Contact forces on a line: energy bounds for ABCD with masses 1 : 3 : 1 : 1

Particles on a continuous line, at zero total momentum, have H = Σpᵢ²/2mᵢ − Σgᵢⱼ δ(xᵢ − xⱼ), with ħ = 1, masses m_A = 1, m_B = 3, m_C = 1 and m_D = 1, and couplings g_AB = 4, g_AC = 1, g_AD = 0, g_BC = 3, g_BD = −1 and g_CD = 3. Bound the bottom E of the spectrum of ABCD, and test its stability.

Bounds given as decimals are rounded outwards (lower ones down, upper ones up), and decimal values of ε down. Percentages come from the printed numbers.

Pairs. If the kinetic energy is shared out as Σaᵢⱼpᵢⱼ², with pᵢⱼ conjugate to xᵢ − xⱼ, each attractive pair contributes at least −g²/4a. With μ the reduced mass, the naive a = 1/(6μ) drops the pairs' overall motion, and Hall and Post's a = (mᵢ + mⱼ)/(2μΣm) does not. Their optimized version also mixes spectators' momenta into each pᵢⱼ (particles are numbered alphabetically). Percentages are gaps to the best upper bound, relative to its size.
The attractive pairs AB, AC, BC and CD get a = (2/9, 1/3, 2/9, 1/3) and E ≥ −18 − 3/4 − 81/8 − 27/4 = −285/8 (182%), or a = (4/9, 1/3, 4/9, 1/3) and E ≥ −9 − 3/4 − 81/16 − 27/4 = −345/16 (71%). With p₁₂ = (p₁ − p₂)/2 − (2/7)p₃ − (19/70)p₄, p₁₃ = (p₁ − p₃)/2 + (1/12)p₂ − (1/8)p₄, p₂₃ = (p₂ − p₃)/2 + (31/92)p₁ + (5/184)p₄ and p₃₄ = (p₃ − p₄)/2 + (62/223)p₁ + (63/223)p₂, the shares can be a = (0.61629, 0.20897, 0.52825, 0.82056), rounded down, and E ≥ −14.69 (16%).

Orderings. Cut space into the orderings of the particles, and split each contact's g into shares y and y′ for the two orderings that meet there. In one ordering, give the particles numbers u that step up by y from left to right. Completing the squares |∂ᵢΨ + 2mᵢuᵢΨ|², with Σmu shifted to 0, absorbs those shares and leaves the energy ε = −2[Σmu² − (Σmu)²/Σm], so E ≥ min ε. One choice is y = g/2. Another is Barta's, 2mᵢuᵢ = −∂ᵢ ln ψ for ψ = exp(−Σκᵢⱼ|xᵢ − xⱼ|) with κ = μg, and then ε is ψ's local energy. Mirror images are counted together.
Here κ = 3 (AB), 1/2 (AC), 0 (AD), 9/4 (BC), −3/4 (BD) and 3/2 (CD).
ordering | ε for y = g/2 | 2mu from ψ | its ε
ABCD | −341/12 | −7/2, 3/2, 5/4, 3/4 | −121/16
ABDC | −39/4 | −7/2, 3/2, −9/4, 17/4 | −289/16
ACBD | −23/3 | −7/2, −13/4, 6, 3/4 | −283/16
ACDB | −17/3 | −7/2, −13/4, 9/4, 9/2 | −277/16
ADBC | −41/12 | −7/2, −3/4, 0, 17/4 | −247/16
ADCB | −87/4 | −7/2, −3/4, −1/4, 9/2 | −157/16
BACD | −341/12 | −9/2, 5/2, 5/4, 3/4 | −121/16
BADC | −87/4 | −9/2, 5/2, −9/4, 17/4 | −289/16
BCAD | −125/12 | −9/2, 1/4, 7/2, 3/4 | −157/16
BDAC | −2/3 | −9/2, −9/4, 5/2, 17/4 | −289/16
CABD | −38/3 | −17/4, −5/2, 6, 3/4 | −295/16
CBAD | −221/12 | −17/4, 0, 7/2, 3/4 | −247/16
Halving is limited by ABCD, where u = (0, 2, 7/2, 5) and E ≥ −2[197/4 − (29/2)²/6] = −341/12 (125%). Barta's choice is limited by CABD, and gives E ≥ −295/16 (46%).

Best shares. Maximizing min ε, with y + y′ ≥ g at each contact, is a convex problem, whose solution is rounded here. The last column compares its multipliers with the orderings' probabilities in the best one-term trial state, each rounded so that they add up to 1.
ordering | y | ε | probability
ABCD | 1.97, 0.96, 0.36 | −13.06 | 0.147 / 0.196
ABDC | 1.9, −1.29, 2.64 | −13.07 | 0.113 / 0.078
ACBD | 0.48, 2.04, −0.44 | −13.08 | 0.111 / 0.092
ACDB | 0.31, 2.43, −0.56 | −13.07 | 0.025 / 0.027
ADBC | 1.34, 0.29, 1.94 | −13.01 | 0.039 / 0.049
ADCB | 1.15, 0.57, 1.06 | −13.05 | 0.028 / 0.036
BACD | 2.03, −0.28, 0.64 | −13.11 | 0.097 / 0.140
BADC | 2.1, −2.18, 2.36 | −13.07 | 0.084 / 0.055
BCAD | 1.45, 1.28, −1.15 | −13.05 | 0.084 / 0.089
BDAC | −0.52, 2.18, 0.69 | −13.04 | 0.022 / 0.026
CABD | 0.52, 2.02, −0.48 | −13.06 | 0.110 / 0.090
CBAD | 1.55, 1.98, −1.34 | −13.09 | 0.140 / 0.122
So E ≥ −13.11, and with six decimals in y, E ≥ −13.07 (3.5%, 0.1 s).

Upper bounds. The state exp(−Σ c × gap between neighbours) is continuous if each rate c depends only on the two groups that the gap separates, and an ordering then has weight Π1/c, as does its mirror image.
Barta's ψ has c = 7/2 (A|BCD), 9/2 (B|ACD), 17/4 (C|ABD), 3/4 (D|ABC), 2 (AB|CD), 27/4 (AC|BD) and 17/4 (AD|BC), and the weighted mean of its ε gives E ≤ −11.56. Rates (3.7, 5.2, 3.8, 1.5, 3, 6.4, 4.7) give −12.42, and a sum of six such terms gives −12.63 (8.9 s).

Result. The same method bounds the fragments, whose energies are the break-up thresholds. For the whole cluster, −13.07 ≤ E ≤ −12.63. The thresholds obey E(ABC) ≥ −11.02, E(CD) + E(AB) ≥ −8.25, E(ABD) ≥ −6.01 and E(BCD) ≥ −5.55, and the rest are no lower than the last, so ABCD is stable by at least 1.6.